Eleven strictly correlated electrons in a Gaussian cloud

In continuous three-dimensional space, eleven electrons have a density ρ ∝ exp(−r²). Pairs at distance d repel with w = 1/d. V is the least mean repulsion of any plan, a joint distribution of the 11 positions with density ρ.

Bounds on V are rounded outwards (lower ones down, upper ones up), and percentages come from the printed numbers unless stated otherwise. Each ⟨1/r⟩_k is rounded up.

A simple plan puts electron k in the k-th concentric shell of unit charge, in a random direction. By Newton's theorem it sees the inner ones as central charges, so V ≤ Σ(k − 1)⟨1/r⟩_k ≤ 1·1.66 + 2·1.35 + 3·1.16 + 4·1.03 + 5·0.921 + 6·0.833 + 7·0.754 + 8·0.679 + 9·0.601 + 10·0.489 ≤ 42.6.

Upper bounds. The mean number N(r) within r is 1, 2, … at r = 0.522, 0.682, 0.809, 0.923, 1.03, 1.14, 1.26, 1.40, 1.56, 1.80. Cut ρ into 2200 thin shells of equal weight, deal them into 200 equally likely configurations, optimize each one's angles and rotate it at random. Placing electrons at N(r) = t, 1 + t, 2 + t, … for 0 < t < 1 gives V ≤ 36.034, the zigzag t, 2 − t, 2 + t, 4 − t, 4 + t, … gives 35.963, and annealing the deal gives 35.949 (8 s).

Lower bounds. Suppose w ≥ g = u(r) + u(r′) + Σ_{l≤L} K_l(r, r′) P_l(cos θ) at all radii and mutual angles θ, where each kernel K_l is positive semidefinite. Summed over all pairs and self-pairs, its term is a sum of squared multipole moments, which average at least those of ρ (zero for l > 0). So V ≥ 10∫ρu + ½∬ρρK₀ − ½Σ∫ρK_l(r, r). A semidefinite program finds g in 20 radial splines, and interval arithmetic checks it everywhere, lowering it slightly where needed. Gaps to the best plan are relative to its repulsion:
L | unknowns | V ≥ | gap | time | g at r = r′ = 1.1
0 | 210 | 26.612 | 26% | 4 s | 0.455
1 | 420 | 34.248 | 4.7% | 9 s | 0.640 + 0.271 cos θ
2 | 630 | 35.547 | 1.1% | 11 s | 0.697 + 0.358 cos θ + 0.115 P₂
3 | 840 | 35.905 | 0.12% | 11 s | 0.732 + 0.419 cos θ + 0.187 P₂ + 0.055 P₃
4 | 1050 | no gain | 0.12% | 16 s | 0.733 + 0.421 cos θ + 0.189 P₂ + 0.057 P₃ + 0.001 P₄

So 35.905 ≤ V ≤ 35.949. What follows is uncertified. In the best plan, multipole fluctuations account for 5% of the unrounded gap (l = 1), 6% (l = 2) and 4% (l = 3). The rest is any other l, w − g on the plan's pairs, and discretization.

The bound's derivative approximates the Kantorovich potential v = δV/δρ; a trap −v would balance the repulsion. The last three columns are averages over the best plan, for an electron at r and for the count within r:
r | N(r) | ρ | v − v(2.2) | r² × outward force | distance to nearest neighbour | count's variance
0.29 | 0.19 | 1.8 | 5.32 | 0.16 | 0.93 | 0.15
0.43 | 0.59 | 1.6 | 5.01 | 0.48 | 0.94 | 0.24
0.64 | 1.71 | 1.3 | 4.39 | 1.37 | 0.92 | 0.32
0.78 | 2.76 | 1.1 | 3.91 | 2.17 | 0.93 | 0.38
0.91 | 3.89 | 0.86 | 3.45 | 2.97 | 0.95 | 0.14
1 | 4.70 | 0.73 | 3.13 | 3.53 | 1.0 | 0.28
1.1 | 5.61 | 0.59 | 2.78 | 4.15 | 1.1 | 0.45
1.3 | 7.30 | 0.36 | 2.12 | 5.29 | 1.2 | 0.82
1.4 | 8.03 | 0.28 | 1.82 | 5.78 | 1.2 | 0.72
1.6 | 9.20 | 0.15 | 1.27 | 6.59 | 1.3 | 0.44
2 | 10.49 | 0.036 | 0.364 | 7.76 | 1.6 | 0.25
2.2 | 10.76 | 0.016 | 0 | 8.16 | 1.8 | 0.18

How closely the rounded series for g follow w at r = r′ = 1.1:
θ | w | L = 1 | L = 2 | L = 4
15° | 3.482 | 0.902 | 1.146 | 1.356
30° | 1.756 | 0.875 | 1.079 | 1.234
45° | 1.188 | 0.832 | 0.979 | 1.067
60° | 0.909 | 0.776 | 0.862 | 0.895
75° | 0.747 | 0.710 | 0.744 | 0.747
90° | 0.643 | 0.640 | 0.640 | 0.639
105° | 0.573 | 0.570 | 0.558 | 0.568
120° | 0.525 | 0.505 | 0.504 | 0.524
150° | 0.471 | 0.405 | 0.459 | 0.468
180° | 0.455 | 0.369 | 0.454 | 0.445

Each program's dual is a relaxed pair distribution. In any plan 11 + 2⟨Σ_{i<j} P_l(cos θ)⟩ is a mean square, but these distributions need to keep it nonnegative only for l ≤ L:
l | L = 1 | L = 2 | L = 4 | plan
1 | 0.3 | 0.02 | 0.02 | 0.03
2 | −40 | 1.6 | 1.5 | 1.5
3 | 26 | −28 | 1.5 | 0.9
4 | 44 | 52 | 0.9 | 2.4
5 | −6 | −0.5 | 36 | 36
6 | −10 | 28 | 11 | 11

Some of the plan's configurations, as radii and angles from the outermost, with their repulsion before rounding:
2.3 at 0°, 1.3 at 88°, 1.3 at 88°, 1.3 at 88°, 1.2 at 133°, 1.2 at 133°, 1.2 at 134°, 0.78 at 52°, 0.78 at 52°, 0.78 at 53°, 0.23 at 179°: repulsion 36.2
2.1 at 0°, 1.6 at 81°, 1.5 at 142°, 1.3 at 101°, 1.2 at 83°, 1.0 at 123°, 0.98 at 135°, 0.90 at 55°, 0.75 at 59°, 0.64 at 47°, 0.34 at 141°: repulsion 36.0
1.8 at 0°, 1.7 at 140°, 1.6 at 79°, 1.3 at 92°, 1.3 at 87°, 1.1 at 129°, 1.0 at 132°, 0.84 at 57°, 0.65 at 57°, 0.63 at 55°, 0.41 at 147°: repulsion 36.1
1.8 at 0°, 1.8 at 148°, 1.5 at 136°, 1.4 at 75°, 1.3 at 75°, 1.0 at 75°, 0.99 at 76°, 0.89 at 88°, 0.63 at 133°, 0.61 at 133°, 0.46 at 5°: repulsion 36.0
1.9 at 0°, 1.7 at 149°, 1.5 at 133°, 1.4 at 74°, 1.2 at 76°, 1.1 at 71°, 0.94 at 91°, 0.84 at 76°, 0.70 at 134°, 0.54 at 133°, 0.50 at 13°: repulsion 35.9